Raising a lower bound a few Pauli strings at a time: two C–H σ bonds and one C–S σ bond of methanesulfenic acid

Methanesulfenic acid (CH₄OS, SMILES CSO). Bond lengths in Å: C–S 1.82; C–H4 1.08; C–H6 1.09. We keep 6 electrons in 6 delocalized RHF/cc-pVDZ orbitals, named by their main parts, and freeze the other 28. Filled in the mean field: 1 = σ(C–S) + σ(C–H6) + σ(C–H4), 2 = σ(C–S) − σ(C–H6) − σ(C–H4), 3 = σ(C–H6) − σ(C–H4). Empty: 4 = σ*(C–S), 5 = σ*(C–H6) + σ*(C–H4), 6 = σ*(C–H6) − σ*(C–H4).

We keep only the states in which each of the orbital pairs (1, 5), (2, 4) and (3, 6) holds one up and one down electron. Each electron is then a qubit, which is 0 in the first orbital of its pair and 1 in the second. Qubits 1, 2 and 3 are the pairs' up electrons, and 4, 5 and 6 their down electrons. Leaving out states can only raise the energy, so a lower bound for these qubits is not one for the whole active space. In Pauli strings, with rounded coefficients in millihartree and without its constant or any very small terms, H is defined as the average of this sum and its image under the exchange of qubits 1 ↔ 4, 2 ↔ 5 and 3 ↔ 6:
−17 X1 − 1038 Z1 + 38 X2 − 579 Z2 + 27 X3 − 777 Z3 + 47 X1X2 − 8 X1Z2 − 14 Y1Y2 − 16 Z1X2 − 25 Z1Z2 − 11 X1X3 + 20 X1Z3 − 52 Y1Y3 − 15 Z1X3 − 50 Z1Z3 + 69 X1X4 + 18 X1Z4 + 29 Z1Z4 + 36 X1X5 − 10 X1Z5 − 32 Z1X5 − 18 Z1Z5 + 114 X1X6 − 2 X1Z6 + 45 Z1X6 + 3 Z1Z6 + 51 X2X3 + 11 Y2Y3 − 2 Z2X3 − 5 Z2Z3 + 86 X2X5 + 17 X2Z5 + 17 Z2Z5 + 47 X2X6 − 9 X2Z6 − 35 Z2X6 + 9 Z2Z6 + 114 X3X6 − 20 X3Z6 + 9 Z3Z6

E₀ is the lowest eigenvalue of this H. Its energy is linear in the moments, the expectation values of Pauli strings. As H is real, we can take the state to be real, so that strings with an odd number of Y's have moment zero. We also average the state over the exchange, so that a string and its image have the same moment. Minimizing ⟨H⟩ over all values of the moments that meet a chosen set of necessary conditions is a semidefinite program, and gives a lower bound (the moment or sum-of-squares hierarchy, or bootstrap).

The conditions that we impose are:
- Box bounds: every moment is within ±1.
- The square O†O has ⟨O†O⟩ ≥ 0 for every real combination O of the operators in a chosen basis, so that their moment matrix ⟨A†B⟩ is positive semidefinite. The basis can hold 1 and any string on one or two qubits, times i if it has an odd number of Y's. Products follow from X² = Y² = Z² = 1, XY = iZ, YZ = iX and ZX = iY. A moment enters the program when it first appears in H or in a condition, so a larger basis can bring new unknowns. So we test a candidate on the known part of its matrix, leaving out the operators whose products with it are new moments.

This H is small enough to diagonalize, so we do that first. To make a trial state, we take the main kets of the exact lowest state, and optimize and round their amplitudes. This trial state, which we don't normalize, gives an upper bound. Its kets give the qubits in order, with Z = 1 on 0 and Z = −1 on 1.
ψ = 200|000000⟩ − 14|001001⟩ − 13|010010⟩ − 6|100100⟩ − 6|001100⟩ − 6|100001⟩ − 3|110000⟩ − 3|000110⟩ − 2|011000⟩ − 2|010100⟩ − 2|100010⟩ − 2|001010⟩ − 2|010001⟩ − 2|000011⟩ + |011011⟩
Its energy is U ≈ −2446.532, and its correlation energy, counted from its first ket, is 22. By the gap we mean U minus the lower bound, and by a gain or loss a rise or fall of the lower bound. We also use E₀ to judge our progress and decide when to stop.

We start with these operators in the basis:
Basis: 1
The bound is then −3542.

At each step we look for single operators or small groups that would rule out the current minimizer, and shortlist them, mainly by cheap estimates that use ψ. We try each candidate by solving again, and keep the one that raises the bound most per operator. Those that we show or work through are picked afterwards: the winner, and a sample that favours large gains and violations. Choices are made before rounding, and ties or very near ties are broken arbitrarily. Gains, losses and computed bounds follow from the rounded gaps, so a very small gain or loss shows as zero. Moments, matrix entries, weights and other diagnostics are each rounded from unrounded values, so they can disagree in the last digits, or show as zero when small. Numbers are computed in floating point unless they are called proved. Proved bounds are rounded outwards, and the windows between them come from the printed numbers, as do percentages. By the minimizer we mean the optimal moments, taken near their analytic centre if they aren't unique.

Step 1. The gap is 1095. We try 12 candidates, and show 4.
The off-diagonal moments that lower the minimizer's energy most, relative to ψ, are ⟨X1X6⟩ = −1 (−0.06 in ψ; coefficient 114 in ⟨H⟩, counting every term with this moment), ⟨X3X6⟩ = −1 (−0.14 in ψ; coefficient 114 in ⟨H⟩) and ⟨X2X5⟩ = −1 (−0.13 in ψ; coefficient 86 in ⟨H⟩).
Gains from some candidates: X1, X2 and X6 → 94; Z1 and iY1X6 → 107; X2, Z4 and X6 → 106; X2, X5 and X6 → 130.
A larger group can help where its members can't. So when progress is slow, we may also add many of a block's operators at once, and repeatedly drop those that the certificate needs least. Of the groups along the way that are small enough for one step (never over 14) and keep over 15% of the gain that the pruning starts with, we take the one that gains most per operator. Blocks that lack fewer than four operators are left out. A dash means that the operators added gain too little to be worth pruning, or that pruning left no such group. The pruning starts from only 40 of the missing operators.
missing operators | gain from all | group left by pruning | its gain | per operator
153 | 1095 | X1, Z1, Z2, X1X2, Y1Y2, X1X3, Y1Y3, Z1Z3, X1X4, X1Z4, X1X5, X1X6 | 818 | 68
We keep X1, Z1, Z2, X1X2, Y1Y2, X1X3, Y1Y3, Z1Z3, X1X4, X1Z4, X1X5 and X1X6.

The dual solution is a certificate: it writes ⟨H⟩ as the bound plus nonnegative terms, such as weighted squares. A term's slack is its value in ψ, so the slacks add up to the gap and show where the bound, or ψ, falls short. In a tight certificate, an operator's square can therefore have a large weight only if the operator nearly annihilates ψ. A certificate's split into squares isn't unique, so squares that we quote in different places can come from different splits.

Step 2. The gap is 276.9. We try 29 candidates, and show 10.
Terms with most slack, taking at most one from each block: 29(1 + ⟨Z1Z4⟩) has 58; 35(1 − ⟨Z2X6⟩) has 35.
(a) The minimizer has ⟨Z2X3⟩ = 1 (0.00 in ψ; coefficient −2 in ⟨H⟩), ⟨Z2X6⟩ = 1 (0.00 in ψ; coefficient −35 in ⟨H⟩), ⟨Z2⟩ = 0.99, ⟨X3⟩ = −0.12 and ⟨X3X6⟩ = −0.26. For O = X1Z5 − 0.7 X1X3 − 0.7 X1X6 − 0.6 X1,
⟨O†O⟩ = 2.34 − 1.4⟨Z2X6⟩ − 1.4⟨Z2X3⟩ − 1.2⟨Z2⟩ + 0.98⟨X3X6⟩ + 1.68⟨X3⟩ = 2.34 − 1.40 − 1.40 − 1.19 − 0.25 − 0.20 = −2.10, against 1.0 in ψ.
Adding X1Z5 would bring in the new moment ⟨X1Z2Z5⟩, and constrain ⟨Z2X6⟩, ⟨X2Z5⟩, ⟨X1Z5⟩ and ⟨Z2X3⟩, whose box-bound terms have slack 35 + 17 + 10 + 2 = 64. It gains 65.7.
(b) The minimizer has ⟨Z1Z4⟩ = −1 (1.00 in ψ) and ⟨Z1⟩ = 0.97. For O = X1 + iY1 − X1Z4,
⟨O†O⟩ = 3 − 4⟨Z1⟩ + 2⟨Z1Z4⟩ = 3.00 − 3.88 − 2.00 = −2.88, against 1.0 in ψ.
Adding iY1 would constrain ⟨Z1Z4⟩ and ⟨X1Z3⟩, whose box-bound terms have slack 58 + 20 = 78. It gains 81.9.
Gains from other candidates: X3, Z4 and Z5 → 139.1; Z4, Z5 and X6 → 136.9; Z6 → 25.5; X1Z3 → 63.0; Z1X3 → 24.2; iY1Z4 → 58.4; Z1Z4 → 60.6; Z2Z6 → 17.8.
We keep iY1. To see why iY1 and X1 go together, note that iY1|000000⟩ = −X1|000000⟩. So this ket of ψ is annihilated by iY1 + X1. Its square averages to 0.008 in ψ, against 1.0 for iY1 alone. The new certificate has iY1 in the square of X1 − 0.7 Z1 + 0.54 iY1 + 0.31 Z1Z3 + 0.57 + …, with weight 59, and its cross terms with iY1 supply all of the coefficient 20 of ⟨X1Z3⟩ in ⟨H⟩.

Step 3. The gap is 195.0. We try 29 candidates, and show 13.
(a) The minimizer has ⟨Z2X3⟩ = 1 (0.00 in ψ; coefficient −2 in ⟨H⟩), ⟨Z2X6⟩ = 1 (0.00 in ψ; coefficient −35 in ⟨H⟩), ⟨Z1X3⟩ = −0.08, ⟨Z1Z5⟩ = 1, ⟨Z1X6⟩ = −0.11 and ⟨X3X6⟩ = −0.25. For O = X1Z5 − 0.7 X1X6 + 0.6 iY1 − 0.6 X1X3,
⟨O†O⟩ = 2.21 − 1.4⟨Z2X3⟩ − 1.2⟨Z1Z5⟩ − 1.2⟨Z2X6⟩ + 0.84⟨Z1X6⟩ + 0.84⟨X3X6⟩ + 0.72⟨Z1X3⟩ = 2.21 (diagonal) − 4.16 (cross terms) = −1.95, against 0.91 in ψ.
Adding X1Z5 would bring in the new moment ⟨X1Z2Z5⟩, and constrain ⟨Z2X6⟩, ⟨X2Z5⟩, ⟨X1Z5⟩, ⟨Z2X3⟩ and ⟨Z1Z5⟩, whose box-bound terms have slack 35 + 17 + 10 + 2 + 0 = 64. It gains 65.8.
(b) The minimizer has ⟨Z1Z6⟩ = −1 (0.99 in ψ), ⟨Z1⟩ = 0.97 and ⟨Z3⟩ = 1.00. For O = X1 + iY1 − X1Z6,
⟨O†O⟩ = 3 − 2⟨Z1⟩ − 2⟨Z3⟩ + 2⟨Z1Z6⟩ = 3.00 − 1.94 − 2.00 − 2.00 = −2.94, against 1.0 in ψ.
Adding X1Z6 would bring in the new moments ⟨X2Z3⟩ and ⟨X1Z2Z6⟩, and constrain ⟨X3Z6⟩, ⟨X2Z6⟩, ⟨Z1Z6⟩ and ⟨X1Z6⟩, whose box-bound terms have slack 20 + 9 + 6 + 2 = 37. It gains 38.2.
Gains from other candidates: Z5 → 44.4; X6 → 33.8; X1Z2 → 63.3; X1Z2 and X1Z5 → 99.7; iY1Z2 and iY1Z5 → 44.8; X1Z3 → 38.3; iY1Z3 and iY1Z5 → 28.1; Z1X6 → 20.8; Z1Z6 → 25.8; X2Z5 → 24.5; Z3X6 → 15.8.
We keep X1Z5. Note that X1Z5|000000⟩ = X1|000000⟩. So this ket of ψ is annihilated by X1Z5 − X1. Its square averages to 0.019 in ψ, against 1.0 for X1Z5 alone. The new certificate has X1Z5 in the square of X1Z5 − 0.99 X1 − 0.33 X1X3 − 0.32 Y1Y3 + …, with weight 52, and its cross terms with X1Z5 supply all of the coefficient −35 of ⟨Z2X6⟩ in ⟨H⟩.

In tables, O combines the new operators, and perhaps some already in the basis, so that its square has a negative average at the minimizer.

Step 4. The gap is 129.2. We try 29 candidates, and show 7.
Off the diagonal, the energy is lowered most by ⟨X2X5⟩ = −0.37 (−0.13 in ψ; coefficient 86 in ⟨H⟩), ⟨X3Z6⟩ = 1 (0.00 in ψ; coefficient −20 in ⟨H⟩) and ⟨X3X6⟩ = −0.28 (−0.14 in ψ; coefficient 114 in ⟨H⟩).
The minimizer has ⟨Z1Z6⟩ = −1 (0.99 in ψ), ⟨Z1Z3⟩ = 0.96 and ⟨Z1Z4⟩ = 0.87. For O = Z1Z3 − Z3Z4 − 1,
⟨O†O⟩ = 3 − 2⟨Z1Z4⟩ − 2⟨Z1Z3⟩ + 2⟨Z1Z6⟩ = 3.00 − 1.74 − 1.92 − 2.00 = −2.66, against 1.0 in ψ.
Adding Z3Z4 would bring in 8 new moments, and constrain ⟨Z1Z6⟩, whose box-bound term has slack 6. It gains 5.2.
Other candidates:
add | O | ⟨O†O⟩ | in ψ | gain
Z5 | Z2 + Z5 − 1 | −3.0 | 1.0 | 35.4
X1Z2 | X1 − X1Z2 − X1Z5 | −3.0 | 1.0 | 33.9
X1Z3 | X1 − X1Z3 − X1Z5 | −3.0 | 1.0 | 55.2
iY1Z3, iY1Z5 | iY1 − iY1Z3 − iY1Z5 | −3.0 | 1.0 | 18.4
X1Z6 | iY1 + X1Z5 − X1Z6 | −3.0 | 1.0 | 36.9
iY1Z6 | X1 + iY1 − iY1Z6 | −2.9 | 1.0 | 7.8
We keep X1Z3. Note that X1Z3|000000⟩ = X1|000000⟩. So this ket of ψ is annihilated by X1Z3 − X1. Its square averages to 0.024 in ψ, against 1.0 for X1Z3 alone. The new certificate has X1Z3 in the square of X1 − 0.8 X1Z3 + 0.6 X1X3 + 0.18 X1X6 + …, with weight 70, and its cross terms with X1Z3 supply all of the coefficient −20 of ⟨X3Z6⟩ in ⟨H⟩.

Step 5. The gap is 74.0. We try 29 candidates, and show 8.
Off the diagonal, the energy is lowered most by ⟨X2X5⟩ = −0.36 (−0.13 in ψ; coefficient 86 in ⟨H⟩), ⟨X3X6⟩ = −0.29 (−0.14 in ψ; coefficient 114 in ⟨H⟩) and ⟨X1X4⟩ = −0.22 (−0.06 in ψ; coefficient 69 in ⟨H⟩).
The minimizer has ⟨X1Z2X4⟩ = −0.34 (−0.06 in ψ; coefficient 0 in ⟨H⟩) and ⟨Z1Z5⟩ = 0.988. For O = X1Z5 + 0.9 iY1 + 0.3 X4,
⟨O†O⟩ = 1.9 − 1.8⟨Z1Z5⟩ + 0.6⟨X1Z2X4⟩ = 1.900 − 1.778 − 0.204 = −0.082, against 0.088 in ψ.
Adding X4 would bring in 6 new moments. It gains 2.2.
Other candidates:
add | O | ⟨O†O⟩ | in ψ | gain
Z4 | Z2 − 0.9 Z4 + 0.3 X1X4 | −0.081 | 0.088 | 2.2
Z5 | Z2 + Z5 − 1 | −3.0 | 1.0 | 35.1
X1Z2 | X1Z2 − X1Z3 + X1Z5 | −3.0 | 1.1 | 34.1
iX1Y6 | X1X6 + iX1Y6 + 0.3 X1X3 | −0.072 | 0.031 | 9.7
X1Z6 | X1 − X1Z3 − X1Z6 | −3.0 | 1.0 | 18.5
Z2Z3, Z2Z5, Z2Z6 | Z2Z3 − Z2Z5 + Z2Z6 − 1 | −7.9 | 0.15 | 52.2
Z2Z5 | Z2 − Z2Z5 − 1 | −3.0 | 1.0 | 33.3
We keep Z5. Note that Z5|000000⟩ = Z1|000000⟩. So this ket of ψ is annihilated by Z5 − Z1. Its square averages to 0.026 in ψ, against 1.0 for Z5 alone. The new certificate has Z5 in the square of Z5 − 0.7 Z1 − 0.04 X1Z5 − 0.53 + …, with weight 33, and its cross terms with Z5 supply −2.8 of the coefficient −17 of ⟨X1⟩ in ⟨H⟩.

Step 6. The gap is 38.9. We try 29 candidates, and show 8.
Terms with most slack: 9.0(1 + ⟨Z3Z6⟩) has 18; the square of X1X2 + 0.9 Y1Y2 − 0.85 Z1 + 0.5 X1X3 + … with weight 108 has 8.
(a) The minimizer has ⟨Z3Z6⟩ = −1 (1.00 in ψ) and ⟨Z3⟩ = 0.99. For O = X1 − X1Z3 − X1Z6,
⟨O†O⟩ = 3 − 4⟨Z3⟩ + 2⟨Z3Z6⟩ = 3.00 − 3.96 − 2.00 = −2.96, against 1.0 in ψ.
Adding X1Z6 would bring in the new moments ⟨X1Z2Z6⟩ and ⟨X1Z5Z6⟩, and constrain ⟨Z3Z6⟩ and ⟨Z2Z3⟩, whose box-bound terms have slack 18.0 + 0.1 = 18.1. It gains 18.6.
(b) For O = Z1 − Z1Z3 − Z1Z6,
⟨O†O⟩ = 3 − 4⟨Z3⟩ + 2⟨Z3Z6⟩ = 3.00 − 3.96 − 2.00 = −2.96, against 1.0 in ψ.
Adding Z1Z6 would bring in the new moments ⟨Y1Y6⟩, ⟨Z1Z2Z6⟩ and ⟨Z1Z5Z6⟩, and constrain ⟨Z3Z6⟩, whose box-bound term has slack 18.0. It gains 18.0.
Gains from other candidates: X1Z2 → 0.9; Y1Y5 → 2.7; Z2Z3 and Z2Z6 → 20.0; X2X5 → 13.0; Z3Z5 and Z5Z6 → 18.4; Z3Z6 → 17.4.
We keep X1Z6. Note that X1Z6|000000⟩ = X1|000000⟩. So this ket of ψ is annihilated by X1Z6 − X1. Its square averages to 0.024 in ψ, against 1.0 for X1Z6 alone. The new certificate has X1Z6 in the square of X1 − 0.67 Z1 − 0.56 X1Z3 + 0.56 X1X2 − 0.53 X1Z6 + …, with weight 15, and its cross terms with X1Z6 supply all of the coefficient −9 of ⟨X2Z6⟩ in ⟨H⟩.

If a square averages to −v at the minimizer, forcing it up to zero should raise the bound by about kv²/2, where k is its stiffness. A new operator often gains more than that, since it allows other squares too. One extra solve gives the stiffness of every square: 1/k = gᵀ(∇²Φ)⁻¹g, where g is the gradient of that average with respect to the independent moments, and Φ = −μ Σ log det is the interior-point solver's barrier, summed over the blocks and scalar inequalities, at the central path's point with μ = gap/200. These estimates can be a poor guide, so we leave them out at steps where box bounds account for much of the gap, and out of a step's table, or its set of worked examples, if that has an estimate far above the gap.

Step 7. The gap is 20.30. We try 30 candidates, and show 12.
(a) The minimizer has ⟨X1Z2X4⟩ = −0.23 (−0.06 in ψ; coefficient 0 in ⟨H⟩), ⟨Z1Z4⟩ = 0.90 (1.00 in ψ) and ⟨Z1⟩ = 0.972. For O = X1 + 0.5 iY1 − 0.5 X1Z4 + 0.2 Z2X4,
⟨O†O⟩ = 1.54 − 2⟨Z1⟩ + 0.4⟨X1Z2X4⟩ + 0.5⟨Z1Z4⟩ = 1.540 − 1.944 − 0.092 + 0.450 = −0.046, against 0.022 in ψ.
Adding Z2X4 would bring in 8 new moments, and give the enlarged matrix the lowest eigenvalue −0.029, whose eigenvector's square has stiffness 3900, which suggests a gain of 1.6. It gains 1.78.
(b) The minimizer has ⟨X2X5⟩ = −0.34 (−0.13 in ψ; coefficient 86 in ⟨H⟩) and ⟨Z2⟩ = 0.990. For O = X1X5 + 0.9 iX1Y5 + 0.3 X1X2,
⟨O†O⟩ = 1.9 − 1.8⟨Z2⟩ + 0.6⟨X2X5⟩ = 1.900 − 1.782 − 0.204 = −0.086, against 0.040 in ψ.
Adding iX1Y5 would bring in 4 new moments, and give eigenvalue −0.052 and stiffness 5800, so we expect 7.8. It gains 13.44.
Gains from other candidates: iX1Y2 → 13.52; iY1Z3 → 1.72; iY1X4 → 0.85; iY1Z4 → 0.67; Y1Y5 → 2.56; Y1Y6 → 1.00; iY2X4 → 2.72; X2X5 → 13.42; iX2Y5 → 11.74; iY2X5 → 12.72.
We keep iX1Y2.

Step 8. The gap is 6.78. We try 30 candidates, and show 8.
(a) The minimizer has ⟨X3X6⟩ = −0.25 (−0.14 in ψ; coefficient 114 in ⟨H⟩) and ⟨Z1Z6⟩ = 0.989. For O = X1X6 + Y1Y6 + 0.2 X1X3,
⟨O†O⟩ = 2.04 − 2⟨Z1Z6⟩ + 0.4⟨X3X6⟩ = 2.040 − 1.978 − 0.100 = −0.038, against 0.010 in ψ.
Adding Y1Y6 would bring in 6 new moments, and give eigenvalue −0.10 and stiffness 620, so we expect 3.1. It gains 1.09.
(b) The minimizer has ⟨Z2X3⟩ = −0.15 (0.00 in ψ; coefficient −2 in ⟨H⟩), ⟨Z2⟩ = 0.99, ⟨X3⟩ = 0.01 and ⟨Z3⟩ = 0.99. For O = X1Z5 + X1X6 − 0.9 X1 + 0.9 iX1Y6,
⟨O†O⟩ = 3.62 + 2⟨Z2X3⟩ − 1.8⟨Z2⟩ − 1.8⟨X3⟩ − 1.8⟨Z3⟩ = 3.62 − 0.30 − 1.78 − 0.02 − 1.78 = −0.26, against 0.058 in ψ.
Adding iX1Y6 would bring in 5 new moments, and give eigenvalue −0.11 and stiffness 250, so we expect 1.5. It gains 4.42.
Gains from other candidates: iX1Y3 → 4.29; iY1X3 → 0.00; iY1Z3 → 1.89; iY1Z4 → 0.43; Z2X4 → 0.23; X3X6 → 0.40.
We keep iX1Y6.

Step 9. The gap is 2.362. We try 30 candidates, and show 10.
(a) The minimizer has ⟨Z2Z3⟩ = 0.993 (0.979 in ψ), ⟨Z1Z2Z3⟩ = 0.958 (0.976 in ψ) and ⟨Z1⟩ = 0.994. For O = Z3 − 0.5 Z2 − 0.5 Z1Z3,
⟨O†O⟩ = 1.5 − ⟨Z2Z3⟩ − ⟨Z1⟩ + 0.5⟨Z1Z2Z3⟩ = 1.5000 − 0.9930 − 0.9940 + 0.4790 = −0.0080, against 0.013 in ψ.
Adding Z3 would bring in 6 new moments, and give eigenvalue −0.016 and stiffness 77, so we expect 0.010. It gains 0.009. The new minimizer satisfies this square mainly by moving ⟨Z1Z2Z3⟩ from 0.958 to 0.990.
(b) The minimizer has ⟨Z2Z5⟩ = 0.948 (1.00 in ψ), ⟨X2X5⟩ = −0.155 (−0.128 in ψ; coefficient 86 in ⟨H⟩) and ⟨Z2⟩ = 0.987. For O = Z2 + Z5 − 0.3 X2X5 − 2,
⟨O†O⟩ = 6.09 + 2⟨Z2Z5⟩ − 8⟨Z2⟩ + 1.2⟨X2X5⟩ = 6.090 + 1.896 − 7.896 − 0.186 = −0.096, against 0.0076 in ψ.
Adding X2X5 would bring in 10 new moments, and give eigenvalue −0.016 and stiffness 12000, so we expect 1.5. It gains 0.710.
Gains from other candidates: X3 and X3Z5 → 0.000; Z3 and Z1Z5 → 0.104; Z4 → 0.348; iX1Y3 → 0.110; iY1X3 → 0.001; Z1Z5 → 0.077; iY1X6 and Y1Y6 → 0.112; Z3Z6 → 0.139.
We keep X2X5.

Step 10. The gap is 1.652. We try 30 candidates, and show 13.
Terms with most slack: the square of X1 + 0.86 Z1 + 0.46 iX1Y6 − 0.7 + … with weight 60 has 0.61.
(a) The minimizer has ⟨Z3Z6⟩ = 0.9461 (1.00 in ψ), ⟨Z3⟩ = 0.98640, ⟨Y1Y6⟩ = 0.066 and ⟨Y1Z3Y6⟩ = 0.063. For O = Z1 − 0.53 Z1Z6 − 0.49 Z1Z3 + 0.04 iX1Y6,
⟨O†O⟩ = 1.5226 − 2.04⟨Z3⟩ − 0.08⟨Y1Y6⟩ + 0.5194⟨Z3Z6⟩ + 0.0392⟨Y1Z3Y6⟩ = 1.52260 − 2.01226 − 0.00528 + 0.49140 + 0.00247 = −0.00107, against 0.022 in ψ.
Adding Z1Z6 would bring in 4 new moments, and give eigenvalue −0.0065 and stiffness 50000, so we expect 1.1. It gains 0.481.
(b) The minimizer has ⟨Y1X2Y3X5⟩ = −0.37 (0.00 in ψ; coefficient 0 in ⟨H⟩) and ⟨Z2⟩ = 0.989. For O = X2X5 + 0.9 iY2X5 + 0.3 Y1Y3,
⟨O†O⟩ = 1.9 − 1.8⟨Z2⟩ + 0.6⟨Y1X2Y3X5⟩ = 1.900 − 1.780 − 0.222 = −0.102, against 0.12 in ψ.
Adding iY2X5 would bring in 4 new moments, and give eigenvalue −0.13 and stiffness 1.2, so we expect 0.010. It gains 0.010. The new minimizer satisfies this square mainly by moving ⟨Y1X2Y3X5⟩ from −0.37 to −0.03.
Gains from other candidates: iY3 and Z2X3 → 0.019; Z3 → 0.111; X4 → 0.230; Z4 → 0.357; Z6 → 0.072; iY1X3 → 0.004; Z1Z5 → 0.079; Y1Y6 → 0.119; iZ1Y6 → 0.044; Z2X4 → 0.085; iX2Y5 → 0.011.
We keep Z1Z6.

Step 11. The gap is 1.171. We try 30 candidates, and show 6.
Off the diagonal, the energy is lowered most by ⟨X1X4⟩ = −0.072 (−0.059 in ψ; coefficient 69 in ⟨H⟩), ⟨X2X5⟩ = −0.138 (−0.128 in ψ; coefficient 86 in ⟨H⟩), ⟨Y1Y3⟩ = 0.016 (0.006 in ψ; coefficient −52 in ⟨H⟩) and ⟨X3X6⟩ = −0.1416 (−0.1385 in ψ; coefficient 114 in ⟨H⟩).
add | lowest eigenvector of the enlarged matrix | eigenvalue −v | eigenvector's square in ψ | k | kv²/2 | gain
Z4 | 0.6 Z1 + 0.5 Z4 − 0.4 Z5 − 0.4 Z2 + … | −0.0083 | 0.0015 | 21000 | 0.72 | 0.365
iX1Y3 | 0.7 iX1Y3 − 0.4 Y1Y3 − 0.4 X2X5 + 0.4 X1X3 + … | −0.20 | 0.19 | 0.29 | 0.006 | 0.052
iY1X3 | 0.7 iY1X3 − 0.4 Y1Y3 − 0.4 X2X5 + 0.4 X1X3 + … | −0.20 | 0.18 | 0.30 | 0.006 | 0.012
iY1Z4 | 0.5 X1Z4 + 0.5 iY1Z4 − 0.5 X1 − 0.4 iY1 + … | −0.011 | 0.0050 | 5600 | 0.34 | 0.259
Y3Y6 | 0.8 Z1 − 0.4 Z1Z6 − 0.4 Z1Z3 − 0.1 Y3Y6 + … | −0.0039 | 0.00050 | 11000 | 0.084 | 0.098
iX4Y6, Y4Y6 | 0.7 Y4Y6 − 0.6 iX4Y6 + 0.4 X2X5 + 0.06 Z2 + … | −0.15 | 0.14 | 0.51 | 0.006 | 0.008
We keep Z4.

Step 12. The gap is 0.806. We try 29 candidates, and show 6.
Terms with most slack: the square of Z1 − 0.49 X1X3 − 0.47 X1X6 − 0.68 + … with weight 188 has 0.39.
Off the diagonal, the energy is lowered most by ⟨X2X5⟩ = −0.137 (−0.128 in ψ; coefficient 86 in ⟨H⟩), ⟨Y1Y3⟩ = 0.017 (0.006 in ψ; coefficient −52 in ⟨H⟩), ⟨X1X4⟩ = −0.064 (−0.059 in ψ; coefficient 69 in ⟨H⟩) and ⟨X3X6⟩ = −0.1413 (−0.1385 in ψ; coefficient 114 in ⟨H⟩).
add | eigenvector | −v | in ψ | k | kv²/2 | gain
X5, Z4X5 | 0.5 Z4X5 − 0.5 X5 + 0.5 X1 − 0.4 X1Z4 + … | −0.032 | 0.0024 | 23 | 0.012 | 0.012
X1Z2 | 0.6 X1Z2 − 0.4 X1Z5 − 0.4 X1Z3 + 0.4 X1Z6 + … | −0.011 | 0.0054 | 340 | 0.021 | 0.150
iY1X3 | 0.7 iY1X3 − 0.4 Y1Y3 + 0.4 X1X3 + 0.3 Z4 + … | −0.083 | 0.068 | 1.0 | 0.003 | 0.029
iY1X5 | 0.6 Z4 + 0.5 X1X5 + 0.5 iY1X5 − 0.2 + … | −0.017 | 0.0032 | 58 | 0.008 | 0.011
iX2Y5 | 0.6 X2X5 + 0.6 iX2Y5 + 0.4 Z1Z6 + 0.2 X1Z6 + … | −0.11 | 0.049 | 1.3 | 0.008 | 0.017
iY2X5 | 0.6 X2X5 + 0.6 iY2X5 + 0.4 Z1Z6 + 0.2 X1Z6 + … | −0.11 | 0.049 | 1.3 | 0.008 | 0.017
We keep X1Z2. The new certificate has X1Z2 in the square of iX1Y2 − 0.94 Y1Y3 + 0.88 X1X2 + 0.76 X1X6 − 0.47 X1Z2 + …, with weight 25, and its cross terms with X1Z2 supply −18 of the coefficient −35 of ⟨Z2X6⟩ in ⟨H⟩.

Step 13. The gap is 0.656. We try 30 candidates, and show 10.
add | eigenvector | −v | in ψ | k | kv²/2 | gain
Z6 | 0.5 Z6 + 0.4 Z2 − 0.4 Z1Z6 − 0.4 Z5 + … | −0.0041 | 0.0018 | 2100 | 0.018 | 0.041
iX1Y3 | 0.7 iX1Y3 + 0.4 X1X3 + 0.4 Z4 − 0.4 Y1Y3 + … | −0.073 | 0.048 | 1.9 | 0.005 | 0.029
Y1Y4 | 0.5 iX1Y6 + 0.5 X1X6 − 0.5 Y1Y4 − 0.5 X1X4 + … | −0.028 | 0.0019 | 35 | 0.014 | 0.011
Z1Z4 | 0.7 Z4 − 0.5 Z1Z4 − 0.4 Z1 − 0.2 X1X2 + … | −0.0027 | 0.0043 | 3500 | 0.013 | 0.030
iX1Y5 | 0.6 Z4 + 0.5 X1X5 + 0.5 iX1Y5 − 0.2 Z2 + … | −0.016 | 0.0030 | 54 | 0.007 | 0.018
iX2Y5 | 0.6 X2X5 + 0.5 iX2Y5 + 0.5 Z1Z6 − 0.3 Z1Z3 + … | −0.11 | 0.038 | 1.2 | 0.007 | 0.010
iY2X5 | 0.6 X2X5 + 0.5 iY2X5 + 0.5 Z1Z6 − 0.3 Z1Z3 + … | −0.11 | 0.038 | 1.2 | 0.007 | 0.011
X3X6 | 0.4 Z1Z3 + 0.4 Z1Z6 − 0.08 X3X6 − 0.7 + … | −0.0028 | 0.00076 | 29000 | 0.11 | 0.080
Y3Y6 | 0.8 Z1 − 0.4 Z1Z6 − 0.4 Z1Z3 − 0.1 Y3Y6 + … | −0.0045 | 0.00042 | 11000 | 0.11 | 0.098
Z5Z6 | 0.6 Z1Z6 − 0.6 Z5Z6 − 0.4 Z1 + 0.2 Z4 + … | −0.026 | 0.0062 | 17 | 0.006 | 0.022
We keep Y3Y6.

Step 14. The gap is 0.558. We try 30 candidates, and show 8.
Terms with most slack: the square of X1X6 + 0.92 iX1Y6 − 0.85 Z1 + 0.96 + … with weight 205 has 0.23.
Off the diagonal, the energy is lowered most by ⟨Y1Y3⟩ = 0.017 (0.006 in ψ; coefficient −52 in ⟨H⟩), ⟨X2X5⟩ = −0.135 (−0.128 in ψ; coefficient 86 in ⟨H⟩), ⟨X1X4⟩ = −0.0621 (−0.0586 in ψ; coefficient 69 in ⟨H⟩) and ⟨X1X6⟩ = −0.0607 (−0.0587 in ψ; coefficient 114 in ⟨H⟩).
add | eigenvector | −v | in ψ | k | kv²/2 | gain
Z3, Z3Z5 | 0.5 Z3 + 0.5 Z5 − 0.5 Z3Z5 − 0.5 + … | −0.023 | 0.0014 | 390 | 0.10 | 0.078
Z1Z2 | 0.6 Z1Z2 + 0.4 Z1Z3 − 0.4 Z1 − 0.4 + … | −0.012 | 0.0069 | 98 | 0.007 | 0.069
iX1Y3 | 0.7 iX1Y3 − 0.4 Y1Y3 + 0.4 X1X3 + 0.3 Z4 + … | −0.088 | 0.066 | 1.3 | 0.005 | 0.059
iY1X3 | 0.7 iY1X3 − 0.4 Y1Y3 + 0.3 X1X3 + 0.3 Z4 + … | −0.091 | 0.066 | 1.2 | 0.005 | 0.018
Z1Z5 | 0.6 Z1Z5 + 0.5 Z1Z3 − 0.4 Z5 − 0.3 + … | −0.015 | 0.0085 | 64 | 0.007 | 0.061
X3X5 | 0.7 X1X2 + 0.7 iX1Y2 − 0.2 X3X5 + 0.09 X1X5 + … | −0.048 | 0.045 | 2.2 | 0.003 | 0.007
Z3Z5 | 0.5 Z3Z5 − 0.5 Z1 − 0.3 Z5 + 0.5 + … | −0.015 | 0.0028 | 240 | 0.027 | 0.058
iX4Y6, iY4X6, Y4Y6 | 0.7 Y4Y6 − 0.4 iX4Y6 − 0.3 iY4X6 − 0.3 Z1 + … | −0.095 | 0.058 | 1.5 | 0.007 | 0.052
We keep Z1Z2.

With 25 operators added, the bound is −2447.021 and the gap is 0.489. We stop here to keep the program small.

Putting every allowed operator into the basis would leave a gap of 0.269.

To see which of the first 13 choices still matter, we take each out of the final basis in turn:
operators | gain when added | loss if removed now
X1, Z1, Z2, X1X2, Y1Y2, X1X3, Y1Y3, Z1Z3, X1X4, X1Z4, X1X5, X1X6 | 818 | 874
iY1 | 81.9 | 0.193
X1Z5 | 65.8 | 0.509
X1Z3 | 55.2 | 0.311
Z5 | 35.1 | 0.762
X1Z6 | 18.6 | 1.166
iX1Y2 | 13.52 | 0.624
iX1Y6 | 4.42 | 3.88
X2X5 | 0.710 | 0.764
Z1Z6 | 0.481 | 0.501
Z4 | 0.365 | 0.378
X1Z2 | 0.150 | 0.197
Y3Y6 | 0.098 | 0.108

A cheaper search takes the candidate with the highest score per operator at each step, without trying the others. Let −v be the lowest eigenvalue that the candidate's block would have at the minimizer, and s the average in ψ of that eigenvector's square. From the same start, each score picks up to 13 operators, and stops sooner if it finds no candidate that fits. These are its picks, and the gap after each:
By the violation v: X1, X3 and X1X3 → 1073; X2 → 1041; X4 → 955; Z6 → 900; Z2 → 854; Z1 → 717; X6 → 515; Z4 → 429; Z5 → 379; Z3 → 355; iY1X3 → 295.7.
By the relative violation v/(v + s): Z3 and Z5 → 1077; Z4 → 1071; Z1 → 1013; Z2 → 979; Z6 → 961; X3 → 820; Z4Z6 → 820; Z1X3 → 819; X3Z4 → 819; Z2X3 → 819; X3Z5 → 818; X4 → 637.
By their product v²/(v + s): X2, Z4 and X6 → 989; Z5 → 977; Z1 → 893; Z2 → 786; Z3 → 737; X1 → 582; Z6 → 553; iX4Y6 and iY4X6 → 488; iX5Y6 and iY5X6 → 412.
The search above, which also added many operators at once and pruned them, left 195.0 after 13 operators.

The sum-of-squares certificate for the conditions that we chose, rounded to rational numbers and verified in exact arithmetic, proves E₀ ≥ −2447.022. These are some of its main squares:
weight | operator | slack
503 | Z1 − 0.09 X1X6 − 0.09 iX1Y2 − 1.02 + … | 0.146
368 | X1X6 + 0.99 iX1Y6 + 0.15 X1X3 − 0.05 iY1 + … | 0.139
253 | X1X2 + 0.94 iX1Y2 + 0.14 X1X5 + 0.1 X1 + … | 0.071
20 | Z2 + 0.58 Z5 − 0.29 Z4 − 1.37 + … | 0.036
14 | Y1Y3 + 0.99 X1X3 + 0.72 Z1Z3 − 1.26 + … | 0.043
6.2 | Z1Z6 + 0.48 Z1Z3 + 0.27 X1Z3 − 1.47 + … | 0.028

With the trial state, we have proved −2447.022 ≤ E₀ ≤ −2446.531, a window of 0.491, or 2.2% of ψ's correlation energy. Our earlier diagonalization gave E₀ ≈ −2446.800, so the lower bound is off by 0.222 and the upper by 0.269.